Ground-state conditions on ⟨X⟩ for the transverse-field Ising antiferromagnet on the anisotropic J₁–J₂ square lattice, J = (1, 0.3, 0.2), h = 1.5

Spins 1/2 with Pauli matrices X, Y, Z sit on the infinite anisotropic J₁–J₂ square lattice (chains coupled by rungs and diagonals). Its 2D cell has one site (A), and A(1,0) is A shifted by (1,0) cells. Each cell's four bonds form three symmetry classes:
class 1, J₁ = 1: A–A(1,0) (making chains)
class 2, J₂ = 0.3: A–A(0,1) (making chains)
class 3, J₃ = 0.2: A–A(1,1), A–A(1,−1) (second neighbours, making separate nets)
H = Σ J ZᵢZⱼ − h Σ Xᵢ counts each bond once, with h = 1.5. Bound x, the mean of ⟨X⟩ over the sites, from both sides, for every periodic state that has the least energy per site, e.

Bounds and ranges are rounded outwards (lower ends down, upper ends up). Widths and percentages come from the printed numbers.

Let z₁, z₂, z₃ be the means of ⟨ZZ⟩ over each class and x that of ⟨X⟩ over the sites. Then e = z₁ + 0.3 z₂ + 0.4 z₃ − 1.5 x. A ground state is stationary, ⟨[H, O]⟩ = 0 for any local O. It is also stable, ⟨P†[H, P]⟩ ≥ 0, as no local operator P can lower its energy (Bratteli–Kishimoto–Robinson). Both conditions are linear in the state, so they survive averaging over symmetries.

Call A site 0 and its neighbours A(1,0), A(−1,0), A(0,1), A(0,−1), A(1,1), A(1,−1), A(−1,1), A(−1,−1) sites 1 to 8. Then
  [H, Z₀]/2i = 1.5 Y₀
  [H, Y₀]/2i = −1.5 Z₀ − X₀Z₁ − X₀Z₂ − 0.3 X₀Z₃ − 0.3 X₀Z₄ − 0.2 X₀Z₅ − 0.2 X₀Z₆ − 0.2 X₀Z₇ − 0.2 X₀Z₈
For P = aZ₀ + ibY₀, stability reads a²(1.5 x) + 2ab(1.5) + b²(1.5 x − 2z₁ − 0.6 z₂ − 0.8 z₃) ≥ 0 for all real a and b. So x > 0 and, since |⟨ZZ⟩| ≤ 1, the determinant gives 1.5 x² + 3.4 x ≥ 1.5. That alone proves x ≥ 0.378.
Stationarity of Y₀Z₁, with equivalent strings merged, is
  −x + 1.5 ⟨Y₀Y₁⟩ − 1.5 z₁ − ⟨X₀Z₁Z₂⟩ − 0.6 ⟨X₀Z₁Z₃⟩ − 0.4 ⟨X₀Z₁Z₅⟩ − 0.4 ⟨X₀Z₁Z₇⟩ = 0.

Any state bounds e from above. These repeat a unit along the given cell vectors, perhaps with commuting or disjoint gates on top, so that interval arithmetic can evaluate them on the infinite lattice.
optimized unit | repeated by | e ≤
two unentangled spins | (2,0) (0,1) | −1.6113
two spins with 8 commuting gates exp(−iθSᶻSᶻ), one a bond, in local axes | (2,0) (0,1) | −1.6621
one 15-site cluster | (4,1) (1,4) | −1.6596
one 15-site cluster joined by two 4-site and one 3-site gate | (4,1) (1,4) | −1.6723

The matrix ⟨P†Q⟩ over any list of operators is positive semidefinite in every state. A ground state averaged over symmetries keeps its energy, so entries can be equated under translations and 4 point operations, and many vanish or coincide by spin symmetries and time reversal. Optimizing over the remaining entries, or moments, is a semidefinite program, whose dual certificate is verified in interval arithmetic. The list is centred on A, with 1 included, and reach is the sum of an operator's sites' distances from the centre, in bonds. This positivity uses X, Y, Z to reach 3 (147); H's own bond strings to reach 4 (72); other Pauli strings on bonds to reach 2 (160). Stability uses X, Y, Z to reach 1 (27); bond strings to reach 1 (72). The equations come from those short products O of two listed operators whose commutator needs no new moment. Each row minimizes and maximizes x, and also e where no trial energy is assumed.
row | constraints | moments | equations | x | width, of the possible 2 | e | seconds for x
1 | positivity, and e at most the unentangled state's | 1240 | 0 | 0.532 to 0.984 | 23% | ≥ −1.6887 | 5
2 | positivity, and e at most the best trial state's | 1240 | 0 | 0.702 to 0.929 | 11% | ≥ −1.6887 | 5
3 | positivity and stationarity, with no trial state | 1240 | 21 | −0.863 to 0.899 | 88% | −1.6885 to 2.0387 | 4
4 | row 3, and stability for P on one site | 1240 | 21 | 0.659 to 0.899 | 12% | −1.6885 to −1.5157 | 4
5 | row 3, and stability for sums of one-site operators | 1240 | 21 | 0.698 to 0.899 | 10% | −1.6885 to −1.6063 | 4
6 | row 5, with bond strings in those sums | 1370 | 48 | 0.774 to 0.898 | 6.2% | −1.6883 to −1.6599 | 8
7 | row 6 without stationarity | 1370 | 0 | 0.760 to 0.905 | 7.3% | −1.6887 to −1.6572 | 7
8 | row 6, and e at most the best trial state's | 1370 | 48 | 0.774 to 0.898 | 6.2% | ≥ −1.6883 | 7
9 | row 8 with longer lists | 3268 | 177 | 0.788 to 0.892 | 5.2% | ≥ −1.6869 | 65

Row 9 takes other Pauli strings on bonds to reach 3 (416) for positivity and X, Y, Z to reach 2 (75) for stability. The trial energy alone (row 2) leaves a window of 0.227, stability and stationarity alone (row 6) leave 0.124, and together (row 8) they leave 0.124. With no wavefunction at all, the conditions prove e ≤ −1.6599, which beats the unentangled state but not the best one.

The rows' certificates aren't printed. Row 9 gives the best lower bound on e, and a trial state the best upper one. So −1.6869 ≤ e ≤ −1.6723, which is 0.0610 to 0.0756 below the unentangled state's −1.6113. Diagonalizing 16 sites with periods (4,0) (0,4) gives an uncertified −1.7009, which the lower bound rules out for the infinite lattice.
The result is 0.788 ≤ x ≤ 0.892, from row 9. The unentangled state has 0.682, which is ruled out, and the best trial state has 0.881. Row 8 also bounds other symmetry-averaged means:
mean | proved range
z₁ | −0.474 to −0.310
z₂ | −0.063 to 0.301
z₃ | −0.328 to 0.029
ZZ on A–A(2,0) (2 steps apart) | 0.096 to 0.380
ZZ on A–A(0,2) (2 steps apart) | −0.178 to 0.337
ZZ on A–A(3,0) (3 steps apart) | −0.369 to 0.024

At other fields, row 6 needs no trial state to give:
h | x | e | width of e's range, relative to its lower end
0.5 | 0.232 to 0.702 | −1.1577 to −0.7430 | 36%
1 | 0.491 to 0.822 | −1.3444 to −1.2026 | 11%
2 | 0.921 to 0.938 | −2.1365 to −2.1298 | 0.31%
2.5 | 0.955 to 0.960 | −2.6092 to −2.6071 | 0.080%
3.5 | 0.978 to 0.979 | −3.5788 to −3.5782 | 0.017%